Certifying the spin gap of a C₁₀H₁₀ hydrocarbon with one square in the Hubbard model

The molecule is C₁₀H₁₀, with the SMILES C=CC(=C)C1=CC(=C)C1=C. Its 10 carbons, numbered in that order, have one π orbital each, and the 10 bonds are 1–2–3–4, 5–6–7–8, 9–10, 3–5, 5–9 and 7–9. The Hamiltonian is H = −t Σ hᵢⱼ + U Σ nᵢ↑nᵢ↓, where hᵢⱼ = Σσ (c†ᵢσ cⱼσ + h.c.) hops along a bond. Here t = 1 and U = 6, so energies are in units of t.

For 10 π electrons in this finite lattice model, E(S) is the lowest energy with total spin S. Which spin lies lowest, and by how much?

Bounds are rounded outwards (lower ones down, upper ones up). Gaps and percentages come from the rounded numbers.

The Hückel levels are ±2.399, ±1.686, ±0.840, ±0.732 and ±0.402, so 10 free electrons close a shell below a gap of 0.804. Atom by atom, the frontier orbitals are (0.26, 0.10, −0.22, −0.54, 0.35, 0.44, −0.17, −0.43, −0.09, −0.21) at −0.402 and (0.26, −0.10, −0.22, 0.54, −0.35, 0.44, 0.17, −0.43, −0.09, 0.21) at 0.402. Atoms 1, 3, 6, 8 and 9 form one sublattice, against five in the other, so Lieb's theorem gives S = 0, but not the size of the gap. The table has the first four of the six possible spins.

S | multiplets | free electrons | E(S) ≤ (Lanczos vector)
0 | 19,404 | −12.12 | −4.110
1 | 29,700 | −11.31 | −3.858
2 | 12,375 | −9.85 | −3.428
3 | 1,925 | −8.17 | −2.806

The trial states suggest Δ = E(1) − E(0) ≈ 0.252, but a positive lower bound on Δ needs a lower bound on E(1) above −4.110. We minimize ⟨H⟩ over moments for which ⟨A†B⟩ is a positive semidefinite matrix, and verify the dual solution in interval arithmetic. The sector enters as ⟨A†Z⟩ = 0 for Z = Σnᵢ − 10 and the total Sᶻ − S and S⁺, which annihilate a multiplet's top state. Moments are averaged over particle–hole conjugation. Rung 0 draws A and B from 1, cᵢσ, nᵢ, nᵢ↑nᵢ↓, cᵢ↑cᵢ↓ and the spins Sᵢ, and each later rung adds a family, all together with adjoints, spin-rotated images and i ↔ j.

rung | added | moments | seconds | E(0) ≥ | E(1) ≥ | Δ ≥ | Δ ≤
0 | – | 215 and 380 | 0.3 | −12.119 | −11.315 | −7.205 | 8.261
1 | nᵢ↓cᵢ↑ on the 10 atoms | 280 and 515 | 0.5 | −5.055 | −4.761 | −0.651 | 1.197
2 | Sᶻᵢcⱼ↑ + S⁻ᵢcⱼ↓ on the 10 bonds | 516 and 1029 | 1.9 | −4.445 | −4.219 | −0.109 | 0.587
3 | Sᶻᵢcₖ↑ + S⁻ᵢcₖ↓ on the 12 pairs i, k two bonds apart | 1016 and 2078 | 11 | −4.241 | −4.065 | 0.045 | 0.383
4 | Sᶻᵢ(nⱼ↓ − ½)cⱼ↑ + S⁻ᵢ(nⱼ↑ − ½)cⱼ↓ on the 10 bonds | 1524 and 3158 | 28 | −4.182 | −4.013 | 0.097 | 0.324
5 | nᵢcⱼ↑ on the 10 bonds | 2142 and 4498 | 68 | −4.178 | −4.003 | 0.107 | 0.320

Rung 3 is the first to prove Δ > 0, and the last bracket is 85% as wide as the expected gap. For the other spins, rung 2 without the condition on S⁺ gives E(S) ≥ −3.759 for all S ≥ 2. So the ground state is a singlet, and these bounds put every other spin at least 0.107 higher. The differences of each rung's two lower bounds, 0.294, 0.226, 0.176, 0.169 and 0.175 from rung 1 on, are only estimates. At rung 3, a rotation-invariant mixture with only ⟨S²⟩ ≥ 2 has 1016 moments and gives E(1) ≥ −4.225, a loss of 0.160. Keeping Sᶻ = 1 but dropping the condition on S⁺ gives −4.068, a loss of 0.003.

Some uncertified moments at rung 5, beside the trial states', are:

moment | S = 0, optimum | S = 0, trial | S = 1, optimum | S = 1, trial
⟨Sᶻ₁⟩ | 0.000 | 0.000 | 0.091 | 0.026
⟨Sᶻ₂⟩ | 0.000 | 0.000 | 0.022 | 0.020
⟨Sᶻ₃⟩ | 0.000 | 0.000 | −0.010 | −0.032
⟨Sᶻ₄⟩ | 0.000 | 0.000 | 0.259 | 0.264
⟨Sᶻ₅⟩ | 0.000 | 0.000 | 0.077 | 0.114
⟨Sᶻ₆⟩ | 0.000 | 0.000 | 0.171 | 0.189
⟨Sᶻ₇⟩ | 0.000 | 0.000 | −0.021 | −0.032
⟨Sᶻ₈⟩ | 0.000 | 0.000 | 0.245 | 0.290
⟨h₁₂⟩ | 1.036 | 1.043 | 0.934 | 0.999
⟨h₂₃⟩ | 0.559 | 0.528 | 0.642 | 0.565
⟨h₃₄⟩ | 0.932 | 0.966 | 0.748 | 0.754
⟨h₃₅⟩ | 0.617 | 0.544 | 0.727 | 0.714
⟨h₅₆⟩ | 0.860 | 0.860 | 0.642 | 0.527
⟨h₅₉⟩ | 0.542 | 0.518 | 0.608 | 0.581
⟨h₆₇⟩ | 0.597 | 0.557 | 0.695 | 0.717
⟨h₇₈⟩ | 0.945 | 0.972 | 0.796 | 0.740
electrons per orbital at −0.732 | 1.477 | 1.473 | 1.400 | 1.397
electrons per orbital at −0.402 | 1.333 | 1.347 | 1.179 | 1.143
electrons per orbital at 0.402 | 0.667 | 0.653 | 0.821 | 0.857
electrons per orbital at 0.732 | 0.523 | 0.527 | 0.600 | 0.603

For other values of U the first rungs give these lower bounds on Δ.

U | E(0) ≤ | E(1) ≤ | difference | rung 1 | rung 2 | rung 3
1 | −9.854 | −9.206 | 0.648 | 0.436 | 0.551 | 0.577
2 | −8.043 | −7.517 | 0.526 | 0.021 | 0.314 | 0.367
4 | −5.561 | −5.207 | 0.354 | −0.487 | 0.013 | 0.127
8 | −3.220 | −3.029 | 0.191 | −0.660 | −0.145 | 0.021
16 | −1.690 | −1.596 | 0.094 | −0.473 | −0.118 | 0.012